Ising tree of six spins with a uniform cavity mode

With Pauli matrices X, Y, Z, and no cut-off on the quanta, whose energy is the unit,
H = h + a†a + gV(a + a†), g = 0.2,
h = 0.25(X₁ + X₂ + X₃ + X₄ + X₅ + X₆) + 0.5(Z₁Z₂ + Z₂Z₃ + Z₂Z₆ + Z₃Z₄ + Z₃Z₅),
V = X₁ + X₂ + X₃ + X₄ + X₅ + X₆.
Enclose the lowest energy E.

Bounds are rounded outwards (lower ones down, upper ones up). Gaps come from the printed numbers.

h has the lowest level −2.790. With |A|² = A†A, dropping |a + gV|² leaves h − 0.04V² ≥ −3.548, where
V² = 6 + 2(X₁X₂ + X₁X₃ + X₁X₄ + X₁X₅ + X₁X₆ + X₂X₃ + X₂X₄ + X₂X₅ + X₂X₆ + X₃X₄ + X₃X₅ + X₃X₆ + X₄X₅ + X₄X₆ + X₅X₆).
The bound ignores the commutators
C = [h, V] = i(Y₁Z₂ + Z₁Y₂ + Y₂Z₃ + Z₂Y₃ + Y₂Z₆ + Z₂Y₆ + Y₃Z₄ + Z₃Y₄ + Y₃Z₅ + Z₃Y₅),
D = [V, C] = 4(Y₁Y₂ − Z₁Z₂ + Y₂Y₃ − Z₂Z₃ + Y₂Y₆ − Z₂Z₆ + Y₃Y₄ − Z₃Z₄ + Y₃Y₅ − Z₃Z₅),
C†C = 10 + 2(X₁X₂ + Y₁Y₃ + Z₁Z₃ + Y₁Y₆ + Z₁Z₆ + X₂X₃ + Y₂Y₄ + Z₂Z₄ + Y₂Y₅ + Z₂Z₅ + X₂X₆ + X₃X₄ + X₃X₅ + Y₃Y₆ + Z₃Z₆ + Y₄Y₅ + Z₄Z₅) + 2(Y₁Z₂Y₃Z₄ + Y₁Z₂Z₃Y₄ + Z₁Y₂Y₃Z₄ + Z₁Y₂Z₃Y₄ + Y₁Z₂Y₃Z₅ + Y₁Z₂Z₃Y₅ + Z₁Y₂Y₃Z₅ + Z₁Y₂Z₃Y₅ + Y₂Y₃Z₄Z₆ + Y₂Z₃Y₄Z₆ + Z₂Y₃Z₄Y₆ + Z₂Z₃Y₄Y₆ + Y₂Y₃Z₅Z₆ + Y₂Z₃Y₅Z₆ + Z₂Y₃Z₅Y₆ + Z₂Z₃Y₅Y₆).

Eigenstates have ⟨[H, Va]⟩ = ⟨(C − V)a − gV²⟩ = 0. Adding cg times this and its adjoint turns the square into |a + g(1 − c)V − gcC|², and leaves h − g²[(1 + c²)V² − c(1 − c)D + c²C†C]. Its lowest level, a lower bound on E for any c, is at least −3.521 at c = 0.05, −3.508 at 0.1, −3.508 at 0.15, −3.521 at 0.2 and −3.548 at 0.25 (near the best of eleven values tried, 20 ms in all). For c = 0.15 the operator is
h − 0.0409V² + 0.0051D − 0.0009C†C.

The adiabatic bound works with the coordinate q = (a + a†)/2 instead. The zero-point energy of an oscillator of frequency κ gives a†a ≥ (1 − κ²)q² − (1 − κ)/2, and what is left can be minimized at each q. The lowest level of h + 0.4qV is concave in q, so it lies above its chords, and its slope is at most 2.4 in size. At q = −1.4, −1.2, …, 1.4 it is at least −2.948, −2.745, −2.605, −2.523, −2.501, −2.538, −2.634, −2.79, −3.009, −3.291, −3.627, −4.003, −4.405, −4.826, −5.259. With κ = 0.2 the worst piece is −2.3 − 2.105q + 0.96q² − 0.4, at q ≈ 1.096, so E ≥ −3.854. A finer and wider grid gives −3.852 at κ = 0.2, and a coherent state at q = 1.05 gives E ≤ −3.405.

Ritz gives −3.119 with 1 quantum, −3.303 with 2, −3.431 with 4 and −3.449050 with 8. From below, E ≥ x if every 64×64 pivot Fₙ = h + n − x − (n + 1)g²VFₙ₊₁⁻¹V is positive, where a completed square shows Fₙ ≥ n/2 for large n. With that and Ritz at 19 quanta, E is in [−3.4490857, −3.4490856] (90 ms). Relative to the shift from h's level (≈ 0.659) the gaps are 15% (square), 8.9% (commutator) and 61% (adiabatic).

uncertified means | h | V² | D | C†C
lowest level at c = 0 | −2.49 | 26.33 | 16.34 | 19.41
at c = 0.15 | −2.45 | 27.39 | 15.50 | 19.51
Ritz state, with ⟨a†a⟩ ≈ 1.0 | −2.38 | 28.13 | 14.43 | 20.17

As g varies, with the lower bounds on the left:
g | square | commutator (c) | adiabatic (κ) | E | coherent state
0.05 | −2.820 | −2.815 (0.2) | −2.925 (0.85) | [−2.811, −2.810] | −2.804
0.1 | −2.921 | −2.904 (0.2) | −3.110 (0.65) | [−2.886, −2.885] | −2.857
0.15 | −3.138 | −3.105 (0.15) | −3.390 (0.4) | [−3.064, −3.063] | −3.010
0.2 | −3.548 | −3.508 (0.15) | −3.852 (0.2) | [−3.450, −3.449] | −3.405
0.3 | −5.076 | −5.046 (0.05) | −5.462 (0.1) | [−4.995, −4.994] | −4.979
0.4 | −7.468 | −7.443 (0.05) | −7.895 (0.05) | [−7.411, −7.410] | −7.404